Bounds on the magnetization curve of the spin-1/2 Heisenberg antiferromagnet on a bond-depleted kagome lattice, J = (1, 1/3, 1)

Spins 1/2 sit on an infinite kagome lattice with 1/6 of its bonds removed. Its 2D cell has nine sites (A1 to A3, B1 to B6), and B4(0,−1) is B4 shifted by (0,−1) cells. Each cell's 15 bonds form three symmetry classes:
class 1, J₁ = 1: A1–B1, A1–B3, A2–B2, A2–B4(0,−1), A3–B5(−1,1), A3–B6 (making three-site paths)
class 2, J₂ = 1/3: A1–A2(1,0), A1–A3(1,0), A2–A3 (making triangles)
class 3, J₃ = 1: B1–B2, B1–B5, B2–B5, B3–B4, B3–B6, B4–B6 (making triangles)
H = Σ J Sᵢ·Sⱼ − h Σ Sᶻᵢ counts each bond once, with ħ = 1. Bound the ground-state energy per site e at every h ≥ 0, and the field h* at which all spins become polarized.

Decimal bounds and ranges are rounded outwards (lower ends down, upper ends up). Gaps and the trial energy's size come from the rounded bounds.

Let c₁, c₂, c₃ be the mean of ⟨S·S⟩ over each class, and m that of ⟨Sᶻ⟩, which by site letter is m = (1/3)m(A) + (2/3)m(B). Then e = (2/3)c₁ + (1/9)c₂ + (2/3)c₃ − hm. A piece with total spin T has Tᶻ ≤ T, so any rising line under its levels, plotted against T, is an operator inequality in Tᶻ. Averaged over the piece's symmetry copies, it holds for these means in any state. S₁, S₂, … are a piece's spins as listed, and a sum of spins shares its letter with its quantum number.

The bond A1–B1 has levels −3/4, 1/4 at T = 0, 1, so c₁ ≥ max[−3/4, m(A) + m(B) − 3/4].
The bond A1–A2(1,0) likewise gives c₂ ≥ max[−3/4, 2m(A) − 3/4].
The bond B1–B2 likewise gives c₃ ≥ max[−3/4, 2m(B) − 3/4].
(a) On the triangle {B1, B2, B5}, T = S₁+S₂+S₃ gives S₁·S₂ + S₁·S₃ + S₂·S₃ = (1/2)T(T+1) − 9/8. Its lowest level for each T is −3/4, 3/4 at T = 1/2, 3/2, and Tᶻ averages to 3m(B). So
  3c₃ ≥ max[−3/4, (9/2)m(B) − 3/2].
(b) On the two-arm star {A1, B1, B3}, K = S₂+S₃ and T = S₁+K give S₁·K = (1/2)T(T+1) − (1/2)K(K+1) − 3/8. Its lowest level for each T is −1, 1/2 at T = 1/2, 3/2, and Tᶻ averages to m(A) + 2m(B). So
  2c₁ ≥ max[−1, (3/2)m(A) + 3m(B) − 7/4].
(c) The triangle {A1, A2(1,0), A3(1,0)} has the levels of (a), and Tᶻ averages to 3m(A). So
  3c₂ ≥ max[−3/4, (9/2)m(A) − 3/2].

Minimizing e under these, with c₁ ≤ 1/4, c₂ ≤ 1/4, c₃ ≤ 1/4, |m(A)| ≤ 1/2 and |m(B)| ≤ 1/2, gives a broken line:
h | optimal c₁, c₂, c₃ | optimal m(A), m(B) | e ≥
0 to 2 | −1/2, −1/4, −1/4 | 1/12, 1/6 | −19/36 − (5/36)h
2 to 5/2 | −5/12, −1/4, −1/4 | 1/6, 1/6 | −17/36 − (1/6)h
above 5/2 | 1/4, 1/4, 1/4 | 1/2, 1/2 | 13/36 − (1/2)h
As e is concave in h, and its slope is at least −1/2, only the corners need proof, each by a positive combination of the inequalities:
  h = 0: e = (2/3)c₃ + (2/3)c₁ + (1/9)c₂ ≥ −1/6 − 1/3 − 1/36 = −19/36
  h = 2: e = (2/3)(c₁ − m(A) − m(B)) + (2/9)c₃ + (2/9)(2c₃ − 3m(B)) + (1/9)c₂ ≥ −1/2 − 1/18 − 2/9 − 1/36 = −29/36
  h = 5/2: e = (2/3)(c₁ − m(A) − m(B)) + (1/3)(2c₃ − 3m(B)) + (1/18)(2c₂ − 3m(A)) ≥ −1/2 − 1/3 − 1/18 = −8/9

Trial states give upper bounds. In the cone state the spins have azimuth 0° at A1, 120° at A2, 240° at A3, 180° at B1, 300° at B2, 180° at B3, 300° at B4, 60° at B5, 60° at B6 in every cell, and one polar angle θ. So e ≤ −(19/72) sin²θ + (13/36) cos²θ − (1/2)h cos θ, which is least at cos θ = (2/5)h, up to 1.
State 1 has each class-3 triangle at its lowest level with T = Tᶻ = 1/2, shared equally by its sites, and the other spins up: c₁ = 1/12, c₂ = 1/4, c₃ = −1/4 and m = 5/18, so e ≤ −1/12 − (5/18)h.
State 2 has all spins up: c₁ = 1/4, c₂ = 1/4, c₃ = 1/4 and m = 1/2, so e ≤ 13/36 − (1/2)h.

The pieces are added one at a time below. Gaps are relative to 0.263, the size of the trial energy at h = 0. The last column is what the inequalities allow once e is at most the trial energy, before that is rounded.
h | e ≥ from bonds | with (a) | with (b) | with (c) | e ≤ | gap | m over its saturated value
0 | −1.084 | −0.750 | −0.584 | −0.528 | −0.263 (cone) | 101% | ≤ 0.50
0.5 | −1.084 | −0.778 | −0.639 | −0.598 | −0.288 (cone) | 118% | ≤ 0.60
1 | −1.084 | −0.806 | −0.704 | −0.667 | −0.363 (cone) | 116% | ≤ 0.70
1.5 | −1.084 | −0.834 | −0.774 | −0.737 | −0.500 (state 1) | 90% | ≤ 0.78
2 | −1.084 | −0.862 | −0.843 | −0.806 | −0.663 (cone) | 54% | 0.13 to 0.90

Above h = 5/2 the lower bound equals the polarized state's energy, so h* ≤ 5/2 = 2.5. The cone is lower than that state up to h = 5/2. So h* = 5/2 exactly.